Onsager's lower bound for the francium atom

The francium atom has 87 electrons and a fixed nucleus, with H = Σᵢ(−½∇ᵢ² − 87/rᵢ) + W (continuum, nonrelativistic, atomic units), where W sums 1/rᵢⱼ over 3741 pairs. Bound its lowest energy E by replacing W with a one-electron potential.

Bounds are rounded outwards (lower ones down, upper ones up). Gaps and percentages come from the printed numbers.

The Hartree–Fock determinant [Rn] 7s ²S gives E ≤ −22475. Its repulsion, 8442, is a spherical Hartree energy of 8836 less X = 394 for exchange and self-interaction. Dropping W leaves hydrogenic shells with 2, 8, 18, 32 and 27 electrons, so E ≥ −87²(2/2 + 8/8 + 18/18 + 32/32 + 27/50) ≥ −34364.

Smear each electron into a unit cloud ∝ exp(−|x − xᵢ|²/s²). By Newton's theorem two clouds repel by at most 1/rᵢⱼ, and the 87 clouds minus any screening charge σ have positive Coulomb energy, a square that we drop. If σ is a sum of Gaussians with charges q and radii a,

W ≥ Σᵢu(rᵢ) − D,  u(r) = Σq erf(r/√(a² + s²))/r − 1/(√(2π)s),  D = ΣΣqq′/√(π(a² + a′²)).

The electrons are now independent, so E is at least the sum of the 87 lowest levels of −½∇² − 87/r + u, less D. One Gaussian, with q = 65.2, a = 0.23 and s = 0.062, makes u = 65.2 erf(r/√0.056744)/r − 1/(0.062√(2π)) and D = 65.2²/(0.23√(2π)) ≤ 7373.57. Sturm counts bound the levels from below, per electron: 1s² −3482.81, 2s² −653.42, 2p⁶ −650.71, 3s² −162.02, 3p⁶ −157.10, 3d¹⁰ −146.61, 4s² −47.75, 4p⁶ −43.90, 4d¹⁰ −35.75, 5s² −26.42, 5p⁶ −24.93, 4f¹⁴ −23.24, 5d¹⁰ −22.02, 6s² −18.36, 6p⁶ −17.65, 5f −17.45, so E ≥ −16533.91 − 7373.57 ≥ −23908.

Mean radii run from 0.017 to 6.6, so let each electron take, at each r, the allowed s that makes u largest. Each row refits the parameters (the first four rows start from the later ones), and its gap is measured from −22475.

Gaussians in σ | total charge | allowed widths | E ≥ | gap | gap/X | seconds
1 | 65.2 | 0.062 | −23908 | 1433 | 3.64 | 1
6 | 86.37 | 0.048 | −23343 | 868 | 2.20 | 1
5 | 86.5 | 0.028, 0.1 | −23030 | 555 | 1.41 | 1
6 | 86.3 | 0.021, 0.055, 0.16 | −22951 | 476 | 1.21 | 2
1 | 63.8 | all | −23639 | 1164 | 2.95 | 0.6
2 | 76.2 | all | −22966 | 491 | 1.25 | 0.9
3 | 82.6 | all | −22881 | 406 | 1.03 | 2
4 | 85 | all | −22861 | 386 | 0.980 | 3
5 | 85.5 | all | −22859 | 384 | 0.975 | 4
6 | 86.7 | all | −22858 | 383 | 0.972 | 4

Of the first row's gap, more Gaussians alone remove 39%, free widths alone 19%, and both 73%.

With the single width 0.048, (q, a) = (4.8, 0.055), (0.67, 0.065), (15.4, 0.11), (32.8, 0.29), (22.9, 0.74), (9.8, 2.1) gives D ≤ 8329.19 and, per electron, the lower bounds 1s² −3401.89, 2s² −598.68, 2p⁶ −589.08, 3s² −149.46, 3p⁶ −141.44, 3d¹⁰ −123.18, 4s² −40.57, 4p⁶ −36.58, 4d¹⁰ −28.35, 4f¹⁴ −16.47, 5s² −14.19, 5p⁶ −12.73, 5d¹⁰ −10.11, 6s² −8.91, 6p⁶ −8.58, 7s −8.37, so E ≥ −15013.21 − 8329.19 ≥ −23343.

The last row's (q, a) = (1.6, 0.016), (5.2, 0.045), (14.4, 0.11), (32.4, 0.29), (21.8, 0.7), (11.3, 1.8) gives D ≤ 8797.63 (the unrounded sum of self-energies near 63.8, 240, 752, 1444, 271, 28.3 and cross terms near 197, 234, 201, 56.2, 11.3, 711, 648, 182, 36.8, 1697, 500, 102, 1052, 227, 144). At a few radii, with one term for each Gaussian and the smeared electron's self-energy last, adding the terms as rounded:

r | best s | u(r) | screened charge 87 − ru
0.01 | 0.012 | 83 + 124 + 146 + 126 + 35 + 7 − 33 = 488 | 82.1
0.03 | 0.017 | 50 + 108 + 143 + 125 + 35 + 7 − 23 = 445 | 73.7
0.1 | 0.037 | 16.0 + 51.2 + 111.9 + 120.3 + 34.9 + 7.1 − 10.8 = 330.6 | 53.9
0.3 | 0.087 | 5.3 + 17.3 + 47.9 + 90.6 + 32.9 + 7.0 − 4.6 = 196.4 | 28.1
1 | 0.31 | 1.60 + 5.20 + 14.40 + 32.37 + 20.39 + 6.34 − 1.29 = 79.01 | 8.0
3 | 1.1 | 0.53 + 1.73 + 4.80 + 10.80 + 7.26 + 3.60 − 0.36 = 28.36 | 1.9
10 | 4.2 | 0.160 + 0.520 + 1.439 + 3.237 + 2.178 + 1.128 − 0.095 = 8.567 | 1.3

Its lowest levels, beside those of the bare nucleus:

subshell | electrons | −87²/2n² | level ≥ | running sum
1s | 2 | −3785 | −3312.16 | −6624.32
2s | 2 | −946 | −571.43 | −7767.18
2p | 6 | −946 | −553.36 | −11087.34
3s | 2 | −421 | −142.12 | −11371.58
3p | 6 | −421 | −133.05 | −12169.88
3d | 10 | −421 | −115.68 | −13326.68
4s | 2 | −237 | −34.81 | −13396.30
4p | 6 | −237 | −30.63 | −13580.08
4d | 10 | −237 | −22.74 | −13807.48
4f | 14 | −237 | −11.83 | −13973.10
5s | 2 | −151 | −7.33 | −13987.76
5p | 6 | −151 | −5.76 | −14022.32
5d | 10 | −151 | −3.03 | −14052.62
6s | 2 | −105 | −1.14 | −14054.90
6p | 6 | −105 | −0.72 | −14059.22
7s | 1 | −77.2 | −0.21 | −14059.43

So E ≥ −14059.43 − 8797.63 ≥ −22858, and the gap of 383 is 1.7% of the upper bound's size and 4.5% of the repulsion. Deleting each Gaussian in turn, without refitting, costs 65, 346, 1255, 2251, 407 and 36.

Evaluating each step in the determinant splits the gap (uncertified):

source | first row | last row
smearing | 571 | 165
square: clouds about their mean | 323 | 213
square: that mean minus σ | 410 | 2
the rest: orbital relaxation, mesh and rounding | 129 | 3

The hole energy, u minus the potential of σ, stands in for exchange. Per electron:

orbital | ⟨r⟩ | s there | exchange | hole energy | ratio
1s | 0.017 | 0.013 | −30.6 | −47.0 | 1.5
2s | 0.073 | 0.030 | −12.7 | −22.2 | 1.7
2p | 0.062 | 0.027 | −12.7 | −24.5 | 1.9
3s | 0.18 | 0.057 | −6.51 | −11.8 | 1.8
3p | 0.17 | 0.055 | −6.37 | −12.4 | 1.9
3d | 0.15 | 0.050 | −6.22 | −13.1 | 2.1
4s | 0.39 | 0.11 | −3.50 | −6.33 | 1.8
4p | 0.39 | 0.11 | −3.35 | −6.39 | 1.9
4d | 0.39 | 0.11 | −3.07 | −6.34 | 2.1
4f | 0.39 | 0.11 | −2.62 | −6.11 | 2.3
5s | 0.84 | 0.25 | −1.47 | −2.86 | 1.9
5p | 0.88 | 0.27 | −1.32 | −2.72 | 2.1
5d | 1.0 | 0.31 | −0.988 | −2.34 | 2.4
6s | 2.0 | 0.70 | −0.467 | −1.01 | 2.2
6p | 2.3 | 0.82 | −0.355 | −0.860 | 2.4
7s | 6.6 | 2.7 | −0.0794 | −0.216 | 2.7

Summed over the determinant's electrons, hole energies overshoot exchange by 33, 90, 116, 105, 25, 4.1 and 0.14 in shells n = 1, 2, 3, 4, 5, 6 and 7. The Thomas–Fermi energy −0.768745 × 87^(7/3) = −25783 is provably too low, and with Scott's term 87²/2 it becomes −21999, which is provably too high. The gap is 3246 times the 7s orbital's binding energy, 0.118, far too coarse for ionization energies.